Ground state of 17 particles with the Yukawa repulsion exp(−2r)/r on a ring torus

17 identical classical particles lie on the torus (ρ − 2)² + z² = 1 (ρ is the distance from the z axis). Each of the 136 pairs adds v = exp(−2r)/r, with r the straight-line distance. Enclose the lowest energy E₀ over all configurations.

Bounds are rounded outwards (lower ones down, upper ones up). Gaps come from the printed bounds.

The tangent in r² at r = 4.37 gives v ≥ 0.00021499 − 9.3401×10⁻⁶r² (rounded outwards). All points lie in a ball of squared radius 9, so Σ_pairs r² ≤ 2601, and E₀ ≥ 0.004. A regular 17-gon at ρ = 3 has the distances 1.102, 2.167, 3.159, 4.042, 4.788, 5.371, 5.771, 5.974. Unrounded, they give v = 0.100, 0.00605, 0.000571, 7.63×10⁻⁵, 1.45×10⁻⁵, 4.03×10⁻⁶, 1.68×10⁻⁶, 1.08×10⁻⁶, so E₀ ≤ 1.82.

The best of 600 numerical descents (point group C2), with its particles grouped by place on the meridian, and with distances and energies from the unrounded positions:
particles | ρ | z | azimuths φ (°) | nearest r | Σv within
4 | 1.66 to 1.81 | 0.94 to 0.98 | 43 127 208 310 | 1.79 to 1.91 | 0.01373
9 | 2.86 to 3 | −0.52 to 0.52 | 0 42 84 126 168 210 247 285 323 | 1.79 to 1.92 | 0.06174
4 | 1.66 to 1.81 | −0.98 to −0.94 | 2 83 167 260 | 1.79 to 1.91 | 0.01373
Pairs between rows add 0.12702 (1 with 2), 0.03379 (1 with 3), 0.12702 (2 with 3). The total, verified and rounded up, gives E₀ ≤ 0.3771.

Let K(x, x′) = Σ_m K_m(s, s′) cos m(φ − φ′), s being the place on the meridian. If each K_m is a positive semidefinite form in a few functions of s, then Σ_ij K, with i = j included, is a sum of squares. Subtracting it and sharing the one-body terms among the pairs gives E₀ ≥ 136 min [v − 2K(x, x′) + W(x) + W(x′)] with W = −K(x, x)/16. With functions adapted to the trial configuration above, a semidefinite program picks K at sampled positions, and the minimum is then bounded rigorously on small cells that cover all positions. Its dual, the relaxed optimum, is a pair distribution that no configuration need have. The table gives its (uncertified) particle count and mean z in zones cut midway between the rows above. Gaps are relative to 17a|v′(a)| = 1.05, with a = 1.86 the median nearest distance.
functions for m = 0, 1, … | relaxed optimum | lower bound | gap | seconds
4 2 1 | 0.07 at 0.84, 16.88 at −0.02, 0.05 at −0.78 | 0.045 | 32% | 5.9
4 3 3 1 1 | 2.19 at 0.94, 12.77 at −0.02, 2.04 at −0.93 | 0.217 | 15% | 6.4
6 5 5 3 2 2 1 | 4.17 at 0.94, 8.56 at −0.01, 4.27 at −0.91 | 0.3367 | 3.8% | 7.6
8 7 7 6 5 4 3 2 2 1 | 3.72 at 0.93, 9.56 at ≈0, 3.72 at −0.92 | 0.3645 | 1.2% | 8.7
12 11 9 9 8 7 6 5 4 3 3 2 1 1 | 3.95 at 0.94, 9.11 at ≈0, 3.94 at −0.94 | 0.3708 | 0.60% | 15

Of the best kernel's gap of 0.0063 (with shares from unrounded values), 40% is the trial's Σ_ij K, led by m = 1 (17%), m = 2 (9%), m = 5 (4%) and m = 8 (4%). Passing from sampled positions to whole cells loses 9%, and the rest is pairs above the minimum.

In all, 0.3708 ≤ E₀ ≤ 0.3771, a gap of 0.60% against the tangent's 36%.